Moments of a positive wave function for a sextic potential in two dimensions

(a) A particle in two dimensions has H = −∇² + V with V = r⁶ + r⁴ − 2r² (ħ²/2m = 1). E₀ is its lowest energy. Enclose E₀ by the method of Handy and Bessis, with no trial state.
(b) As in (a), with V = r⁶ + r⁴ − 4r².
(c) As in (a), with V = r⁶ + r⁴ − 10r².

Bounds are rounded outwards (lower ones down, upper ones up). Gaps and percentages come from the rounded numbers as printed.

(a) The ground state has no node, so work among radial states. Here ∇²ψ = ψ″ + ψ′/r, with weight r.

The lowest eigenfunction ψ is positive, so μₙ = (r²ⁿ e^(−r⁴/4 − r²/4), ψ) are moments of a positive measure; set μ₀ = 1. Moving H onto the test function gives Eμₙ = (H(r²ⁿ e^(−r⁴/4 − r²/4)), ψ), which fixes each next moment.

Eμ₀ = μ₀ + 7μ₁/4 gives μ₁ = (4E − 4)/7. Now μ₁ ≥ 0, that is E ≥ 1.

Eμ₁ = −4μ₀ + 3μ₁ + 23μ₂/4 gives μ₂ = (16E² − 64E + 160)/161. By Cauchy–Schwarz, μ₀μ₂ − μ₁² ≥ 0, that is −16E² + 18E + 47 ≥ 0. Its real zeros are near −1.24 and 2.3664. It is negative for E ≥ 2.37, so E₀ < 2.37.

Eμ₂ = −16μ₁ + 5μ₂ + 39μ₃/4 gives μ₃ = (64E³ − 576E² + 7808E − 9088)/6279. By Cauchy–Schwarz, μ₁μ₃ − μ₂² ≥ 0, that is −16E⁴ + 82E³ + 1609E² − 2952E − 634 ≥ 0. Its real zeros are near −8.74, −0.194, 1.9220 and 12.1. It is negative on [1, 1.92], so E₀ > 1.92.

Eμ₃ = −36μ₂ + 7μ₃ + 55μ₄/4 gives μ₄ = (256E⁴ − 4096E³ + 137216E² − 614400E + 1153024)/345345. By Cauchy–Schwarz, μ₂μ₄ − μ₃² ≥ 0, that is −16E⁶ + 210E⁵ + 5915E⁴ − 47056E³ − 200104E² + 267016E + 647540 ≥ 0. Its real zeros are near −16.7, −3.47, −1.47, 2.11272, 9.94 and 22.7. It is negative on [2.113, 2.37], so E₀ < 2.113.

So 1.920 ≤ E₀ ≤ 2.113, a gap of 7.2% of the zero-point energy (2.67). Numerically (uncertified) E₀ ≈ 2.0393. On the same scale the lower bounds 1.000 and 1.920 miss it by 39% and 4.5%, and the upper bounds 2.370 and 2.113 by 12% and 2.8%.

(b) Eμ₀ = μ₀ − μ₁/4 gives μ₁ = 4 − 4E. Now μ₁ ≥ 0, that is E ≤ 1.

Eμ₁ = −4μ₀ + 3μ₁ + 15μ₂/4 gives μ₂ = (−16E² + 64E − 32)/15. By Cauchy–Schwarz, μ₀μ₂ − μ₁² ≥ 0, that is −16E² + 34E − 17 ≥ 0. Its real zeros are near 0.80481 and 1.32. It is negative for E ≤ 0.804, so E₀ > 0.804.

Eμ₂ = −16μ₁ + 5μ₂ + 31μ₃/4 gives μ₃ = (−64E³ + 576E² − 5248E + 4480)/465. By Cauchy–Schwarz, μ₁μ₃ − μ₂² ≥ 0, that is −16E⁴ + 98E³ + 745E² − 1784E + 926 ≥ 0. Its real zeros are near −5.72, 0.84912, 1.22 and 9.78. It is negative on [0.85, 1], so E₀ < 0.85.

Eμ₃ = −36μ₂ + 7μ₃ + 47μ₄/4 gives μ₄ = (−256E⁴ + 4096E³ − 108544E² + 450560E − 268288)/21855. By Cauchy–Schwarz, μ₂μ₄ − μ₃² ≥ 0, that is −16E⁶ + 226E⁵ + 3675E⁴ − 32176E³ − 98232E² + 300488E − 165324 ≥ 0. Its real zeros are near −12.7, −4.21, 0.832024, 1.30, 8.97 and 19.9. It is negative on [0.804, 0.832], so E₀ > 0.832.

So 0.8320 ≤ E₀ ≤ 0.8500, a gap of 0.62% of the zero-point energy (2.90). Numerically (uncertified) E₀ ≈ 0.83788. On the same scale the lower bounds 0.8040 and 0.8320 miss it by 1.2% and 0.20%, and the upper bounds 1.0000 and 0.8500 by 5.6% and 0.42%.

(c) Eμ₀ = μ₀ − 25μ₁/4 gives μ₁ = (4 − 4E)/25. Now μ₁ ≥ 0, that is E ≤ 1.

Eμ₁ = −4μ₀ + 3μ₁ − 9μ₂/4 gives μ₂ = (16E² − 64E − 352)/225. By Cauchy–Schwarz, μ₀μ₂ − μ₁² ≥ 0, that is 16E² − 82E − 559 ≥ 0. Its real zeros are near −3.8799 and 9.00. It is negative on [−3.87, 1], so E₀ < −3.87.

Eμ₂ = −16μ₁ + 5μ₂ + 7μ₃/4 gives μ₃ = (64E³ − 576E² − 2432E + 9344)/1575. By Cauchy–Schwarz, μ₁μ₃ − μ₂² ≥ 0, that is −16E⁴ + 146E³ + 457E² − 2888E − 2074 ≥ 0. Its real zeros are near −4.53968, −0.664, 4.28 and 10.1. It is negative for E ≤ −4.54, so E₀ > −4.54.

Eμ₃ = −36μ₂ + 7μ₃ + 23μ₄/4 gives μ₄ = (256E⁴ − 4096E³ + 22528E² + 40960E − 616448)/36225. By Cauchy–Schwarz, μ₂μ₄ − μ₃² ≥ 0, that is −16E⁶ + 274E⁵ + 795E⁴ − 21328E³ − 7656E² + 297992E − 119436 ≥ 0. Its real zeros are near −7.13, −4.46738, 0.410, 4.01, 9.88 and 14.4. It is negative on [−4.467, −3.87], so E₀ < −4.467.

So −4.540 ≤ E₀ ≤ −4.467, a gap of 1.5% of the zero-point energy (4.89). Numerically (uncertified) E₀ ≈ −4.4835. On the same scale the lower bound misses it by 1.2%, and the upper bounds 1.000, −3.870 and −4.467 by 112%, 13% and 0.34%.